Sharing out the kinetic energy in H₅⁴⁺ as a bow tie

Nucleus 1 (charge 1) is at (0,0,0); nuclei 2,3 (charge 1) are at height z = 1.8, 1.5 from the z axis, at azimuths 0° and 180°; nuclei 4,5 (charge 1) are at height z = −1.8, 1.5 from the z axis, at azimuths 0° and 180°. They are held fixed. An electron in ℝ³, at distances r₁, …, r₅ from them, has H = −½Δ − 1/r₁ − … − 1/r₅ in atomic units. How well do fragments of fewer than 5 nuclei bound its ground energy E from below?

Bounds are rounded outwards (lower ones down, upper ones up). Gaps, and the percentages of them closed, come from the printed bounds.

The point group D₂h makes the sites within {2–5} equivalent. The distances are
site | to 1 | to 2 | to 3 | to 4 | to 5
1 | 0 | 2.34 | 2.34 | 2.34 | 2.34
2 | 2.34 | 0 | 3 | 3.6 | 4.69

If H is an average of Hamiltonians with charges on fewer sites, E is at least the average of their ground energies, since H's ground state is a trial state for each of these fragments. If each fragment's weight is shared among its images under D₂h, it's enough to match the total charges 1 on {1} and 4 on {2–5}. Single atoms do best with charge 5 each and the weights 1/5 and 4/5, which gives E ≥ −12.5. For more sites, a search with linear programs picks weights, and charges in steps of 0.5. Pairs are certified in spheroidal coordinates, larger fragments by Birman–Schwinger.

With nearest-neighbour pairs:
−½Δ − 1/r₁ − 4/r₂ (sites 2.34 apart) ≥ −8.428, weight 1
Its images average to H, so E ≥ −8.428.

With all pairs:
−½Δ − 2.5/r₁ − 2.5/r₂ (sites 2.34 apart) ≥ −4.276, weight 2/5
−½Δ − 2.5/r₂ − 2.5/r₅ (sites 4.69 apart) ≥ −3.660, weight 3/5
The charges add up: (2/5)(2.5) = 1 on {1}; (2/5)(2.5) + (3/5)(5) = 4 on {2–5}. So E ≥ −(2/5)(4.276) − (3/5)(3.660) ≥ −3.907.

With triples:
−½Δ − 1.5/r₁ − 1.5/r₂ − 1.5/r₅ (sites 2.34, 2.34, 4.69 apart) ≥ −2.459, weight 2/9
−½Δ − 2/r₁ − 2/r₂ − 2/r₅ ≥ −3.747, weight 1/3
−½Δ − 1.5/r₂ − 1.5/r₃ − 1.5/r₄ (sites 3, 3.6, 4.69 apart) ≥ −2.105, weight 4/9
The charges add up: (2/9)(1.5) + (1/3)(2) = 1 on {1}; (2/9)(3) + (1/3)(4) + (4/9)(4.5) = 4 on {2–5}. So E ≥ −(2/9)(2.459) − (1/3)(3.747) − (4/9)(2.105) ≥ −2.731.

With quadruples:
−½Δ − 1/r₁ − 1/r₂ − 1/r₃ − 1/r₄ (sites 2.34, 2.34, 2.34, 3, 3.6, 4.69 apart) ≥ −1.837, weight 1/3
−½Δ − 1/r₁ − 1.5/r₂ − 1.5/r₃ − 1.5/r₄ ≥ −2.648, weight 2/3
The charges add up: (1/3)(1) + (2/3)(1) = 1 on {1}; (1/3)(3) + (2/3)(4.5) = 4 on {2–5}. So E ≥ −(1/3)(1.837) − (2/3)(2.648) ≥ −2.378.

All 5 nuclei together, with 17 Sturmian shells each, give −2.2213 ≤ E ≤ −2.2192 in 2.5 s. Gaps are measured from −2.2192.
fragments | site sets tried | lower | gap/(−E) | previous gap closed | added time
atoms | 2 | −12.5 | 463% | – | –
nearest-neighbour pairs | 1 | −8.428 | 280% | 40% | 0.2 s
all pairs | 4 | −3.907 | 76% | 73% | 0.2 s
triples | 4 | −2.731 | 23% | 70% | 10 s
quadruples | 2 | −2.378 | 7.2% | 69% | 8.7 s

By weight, the chosen pairs are 3.75 apart, against 3.19 over all 10 pairs. Searching again without one pair and its equivalents takes −3.907 to −4.928 for {1,2} and −4.007 for {2,5}. The pair bound lets each fragment choose its own state, with these uncertified moments:
state | ⟨−½Δ⟩ | ⟨1/r⟩ at 1 | ⟨1/r⟩ at 2–5
{1,2}, charges 2.5, 2.5 | 2.85 | 1.43 | 1.43
{2,5}, charges 2.5, 2.5 | 3.12 | – | 1.36
all 5 | 0.59 | 1.01 | 0.448
On average they pay 3.01 of kinetic energy for 6.92 of attraction, where the real state pays 0.59 for 2.8.

The nuclei repel by at least 3.356, so the −2.731 from triples, unlike the atoms' bound, puts this geometry above −0.5, the energy of hydrogen and 4 distant bare nuclei.